Bazley against Temple for masses 3, 1 and 200 and charges −3/4, −1 and 2

In the 3D continuum (ħ = 1), three particles with masses 3, 1 and 200 and charges −3/4, −1 and 2 have
H = p₁²/6 + p₂²/2 + p₃²/400 + 3/(4r₁₂) − 3/(2r₁₃) − 2/r₂₃.
E is the bottom of the spectrum at zero total momentum.

Final and intermediate bounds are rounded outwards (lower ones down, upper ones up), with the masses around a fixed centre rounded up. Gaps come from the printed bounds.

1. Bazley's projection. Since p₃² = (p₁ + p₂)² = p₁²/2 − p₂² + 2((1/2)p₁ + p₂)², the kinetic energy is at least that of masses 2.98 and 1.01 around a fixed centre. Without 3/(4r₁₂) the ground state is exp(−4.47r₁₃ − 2.02r₂₃), at −3.3525 − 2.02 = −5.3725, and the next level is 1.515 higher. That alone gives E ≥ −5.373. The bare ground state has ⟨r₁₂⟩ = 3/8.94 + 3/4.04 − (3·4.47² + 7·4.47·2.02 + 3·2.02²)/(2·6.49³) ≤ 0.8306, so by Cauchy–Schwarz 3/(4r₁₂) is at least (3/4)/0.8306 times its projector. That lifts this one state and leaves the next level where it is.
E ≥ −5.3725 + min((3/4)/0.8306, 1.515) ≥ −4.470. It also shows that H's second level is at least −3.858.

2. Unscreened exponents. For ψ = exp(−4.43r₁₃ − 1.99r₂₃),
Hψ/ψ = −1274359/240000 − 71/(60000r₁₃) − 0.00005/r₂₃ + 3/(4r₁₂) − 0.0440785·cos θ, with θ the angle at 3.
1/r₁₃ has mean and standard deviation 4.43, and 1/r₂₃ has 1.99; cos θ has mean 0 and variance 1/3. These are independent. Particle 2's cloud has the potential 1/r − (1.99 + 1/r)e^(−3.98r), and ⟨1/r₁₂²⟩ = ∫k dk/((1 + k²/78.4996)(1 + k²/15.8404))².
⟨1/r₁₂⟩ = 4.43·1.99·(4.43² + 3·4.43·1.99 + 1.99²)/6.42³ ≈ 1.666865
⟨1/r₁₂²⟩ = 2·8.8157²·23.585/15.6648² − 8·8.8157⁴·ln(4.43/1.99)/15.6648³ ≈ 4.879783, so Var(1/r₁₂) ≈ 2.1013
⟨1/(r₁₂r₁₃)⟩ = 4.43²·1.99·8.41/6.42² ≈ 7.968681, so their covariance is about 0.58447
⟨1/(r₁₂r₂₃)⟩ = 1.99²·4.43·10.85/6.42² ≈ 4.618166, so their covariance is about 1.3011
⟨cos θ/r₁₂⟩ = 8.8157²/6.42³ ≈ 0.29370
H's mean is −1274359/240000 − (71/60000)·4.43 − 0.00005·1.99 + (3/4)·1.666865, between −4.066 and −4.065, so E ≤ −4.065. Its variance, about ((71/60000)·4.43)² + (0.00005·1.99)² + 0.0440785²/3 + (9/16)·2.1013 − 0.001775·0.58447 − 0.000075·1.3011 − 0.06611775·0.29370, is at most 1.163.
Temple's inequality, mean − variance/(second level − mean), gives E ≥ −4.066 − 1.163/(4.065 − 3.858) ≥ −9.685.

3. Screened exponents. For ψ = exp(−4.3r₁₃ − 1.4r₂₃),
Hψ/ψ = −98707/24000 − 271/(6000r₁₃) − 0.593/r₂₃ + 3/(4r₁₂) − 0.0301·cos θ.
1/r₁₃ has mean and standard deviation 4.3, and 1/r₂₃ has 1.4.
⟨1/r₁₂⟩ = 4.3·1.4·(4.3² + 3·4.3·1.4 + 1.4²)/5.7³ ≈ 1.25183
⟨1/r₁₂²⟩ = 2·6.02²·20.45/16.53² − 8·6.02⁴·ln(4.3/1.4)/16.53³ ≈ 2.81425, so Var(1/r₁₂) ≈ 1.2472
⟨1/(r₁₂r₁₃)⟩ = 4.3²·1.4·7.1/5.7² ≈ 5.65684, so their covariance is about 0.27397
⟨1/(r₁₂r₂₃)⟩ = 1.4²·4.3·10/5.7² ≈ 2.59403, so their covariance is about 0.84147
⟨cos θ/r₁₂⟩ = 6.02²/5.7³ ≈ 0.19569
H's mean is −98707/24000 − (271/6000)·4.3 − 0.593·1.4 + (3/4)·1.25183, between −4.199 and −4.198, so E ≤ −4.198. Its variance, about ((271/6000)·4.3)² + (0.593·1.4)² + 0.0301²/3 + (9/16)·1.2472 − 0.06775·0.27397 − 0.8895·0.84147 − 0.04515·0.19569, is at most 0.6530.
Temple's inequality gives E ≥ −4.199 − 0.6530/(4.198 − 3.858) ≥ −6.120.

4. Retuned exponents, aimed at Temple's bound. For ψ = exp(−4.4r₁₃ − 1.4r₂₃),
Hψ/ψ = −127799/30000 − 17/(1500r₁₃) − 0.593/r₂₃ + 3/(4r₁₂) − 0.0308·cos θ.
1/r₁₃ has mean and standard deviation 4.4, and 1/r₂₃ has 1.4.
⟨1/r₁₂⟩ = 4.4·1.4·(4.4² + 3·4.4·1.4 + 1.4²)/5.8³ ≈ 1.25655
⟨1/r₁₂²⟩ = 2·6.16²·21.32/17.4² − 8·6.16⁴·ln(4.4/1.4)/17.4³ ≈ 2.84025, so Var(1/r₁₂) ≈ 1.2613
⟨1/(r₁₂r₁₃)⟩ = 4.4²·1.4·7.2/5.8² ≈ 5.80109, so their covariance is about 0.27227
⟨1/(r₁₂r₂₃)⟩ = 1.4²·4.4·10.2/5.8² ≈ 2.61489, so their covariance is about 0.85572
⟨cos θ/r₁₂⟩ = 6.16²/5.8³ ≈ 0.19448
H's mean is −127799/30000 − (17/1500)·4.4 − 0.593·1.4 + (3/4)·1.25655, between −4.198 and −4.197, so E ≤ −4.197. Its variance, about ((17/1500)·4.4)² + (0.593·1.4)² + 0.0308²/3 + (9/16)·1.2613 − 0.017·0.27227 − 0.8895·0.85572 − 0.0462·0.19448, is at most 0.6268.
Temple's inequality gives E ≥ −4.198 − 0.6268/(4.197 − 3.858) ≥ −6.047.

Result: −4.470 ≤ E ≤ −4.198. Relative to the trial state's total binding, 4.198, the gaps are 28.0% (no repulsion), 6.5% (Bazley), 131% (Temple, unscreened exponents), 45.8% (Temple, screened exponents) and 44.0% (Temple, retuned exponents). A large basis gives −4.222 (uncertified), 0.248 above the lower bound and 0.024 below the upper. By Eckart's inequality, the ground state's weight in exp(−4.3r₁₃ − 1.4r₂₃) is at least (4.198 − 3.858)/(4.470 − 3.858) ≥ 0.55.

Second case. Three particles with masses 3, 1 and 200 and charges −1, −1 and 3 have
H = p₁²/6 + p₂²/2 + p₃²/400 + 1/r₁₂ − 3/r₁₃ − 3/r₂₃.

1. Bazley's projection. Since p₃² = (p₁ + p₂)² = 2p₁²/3 − 2p₂² + 3((1/3)p₁ + p₂)², the kinetic energy is at least that of masses 2.98 and 1.02 around a fixed centre. Without 1/r₁₂ the ground state is exp(−8.94r₁₃ − 3.06r₂₃), at −13.41 − 4.59 = −18, and the next level is 3.4425 higher. That alone gives E ≥ −18. The bare ground state has ⟨r₁₂⟩ = 3/17.88 + 3/6.12 − (3·8.94² + 7·8.94·3.06 + 3·3.06²)/(2·12³) ≤ 0.5251, so by Cauchy–Schwarz 1/r₁₂ is at least 1/0.5251 times its projector.
E ≥ −18 + min(1/0.5251, 3.4425) ≥ −16.096. It also shows that H's second level is at least −14.558.

2. Unscreened exponents. For ψ = exp(−8.87r₁₃ − 2.99r₂₃),
Hψ/ψ = −21362291/1200000 + 61/(60000r₁₃) + 0.00495/r₂₃ + 1/r₁₂ − 0.1326065·cos θ, with θ the angle at 3.
1/r₁₃ has mean and standard deviation 8.87, and 1/r₂₃ has 2.99; cos θ has mean 0 and variance 1/3. These are independent. Particle 2's cloud has the potential 1/r − (2.99 + 1/r)e^(−5.98r), and ⟨1/r₁₂²⟩ = ∫k dk/((1 + k²/314.7076)(1 + k²/35.7604))².
⟨1/r₁₂⟩ = 8.87·2.99·(8.87² + 3·8.87·2.99 + 2.99²)/11.86³ ≈ 2.657831
⟨1/r₁₂²⟩ = 2·26.5213²·87.617/69.7368² − 8·26.5213⁴·ln(8.87/2.99)/69.7368³ ≈ 12.65418, so Var(1/r₁₂) ≈ 5.5901
⟨1/(r₁₂r₁₃)⟩ = 8.87²·2.99·14.85/11.86² ≈ 24.83565, so their covariance is about 1.2607
⟨1/(r₁₂r₂₃)⟩ = 2.99²·8.87·20.73/11.86² ≈ 11.68681, so their covariance is about 3.7399
⟨cos θ/r₁₂⟩ = 26.5213²/11.86³ ≈ 0.42163
H's mean is −21362291/1200000 + (61/60000)·8.87 + 0.00495·2.99 + 2.657831, between −15.121 and −15.120, so E ≤ −15.120. Its variance, about ((61/60000)·8.87)² + (0.00495·2.99)² + 0.1326065²/3 + 5.5901 + (61/30000)·1.2607 + 0.0099·3.7399 − 0.265213·0.42163, is at most 5.525.
Temple's inequality, mean − variance/(second level − mean), gives E ≥ −15.121 − 5.525/(15.120 − 14.558) ≥ −24.952.

3. Screened exponents. For ψ = exp(−8.8r₁₃ − 2.2r₂₃),
Hψ/ψ = −465971/30000 − 17/(750r₁₃) − 0.789/r₂₃ + 1/r₁₂ − 0.0968·cos θ.
1/r₁₃ has mean and standard deviation 8.8, and 1/r₂₃ has 2.2.
⟨1/r₁₂⟩ = 8.8·2.2·(8.8² + 3·8.8·2.2 + 2.2²)/11³ = 2.0416
⟨1/r₁₂²⟩ = 2·19.36²·82.28/72.6² − 8·19.36⁴·ln(8.8/2.2)/72.6³ ≈ 7.63052, so Var(1/r₁₂) ≈ 3.4624
⟨1/(r₁₂r₁₃)⟩ = 8.8²·2.2·13.2/11² = 18.5856, so their covariance is about 0.61952
⟨1/(r₁₂r₂₃)⟩ = 2.2²·8.8·19.8/11² = 6.9696, so their covariance is about 2.4781
⟨cos θ/r₁₂⟩ = 19.36²/11³ = 0.2816
H's mean is −465971/30000 − (17/750)·8.8 − 0.789·2.2 + 2.0416, between −15.427 and −15.426, so E ≤ −15.426. Its variance, about ((17/750)·8.8)² + (0.789·2.2)² + 0.0968²/3 + 3.4624 − (17/375)·0.61952 − 1.578·2.4781 − 0.1936·0.2816, is at most 2.526.
Temple's inequality gives E ≥ −15.427 − 2.526/(15.426 − 14.558) ≥ −18.338.

Result: −16.096 ≤ E ≤ −15.426. Relative to the trial state's total binding, 15.426, the gaps are 16.7% (no repulsion), 4.3% (Bazley), 61.8% (Temple, unscreened exponents) and 18.9% (Temple, screened exponents). A large basis gives −15.452 (uncertified). By Eckart's inequality, the ground state's weight in exp(−8.8r₁₃ − 2.2r₂₃) is at least (15.426 − 14.558)/(16.096 − 14.558) ≥ 0.56.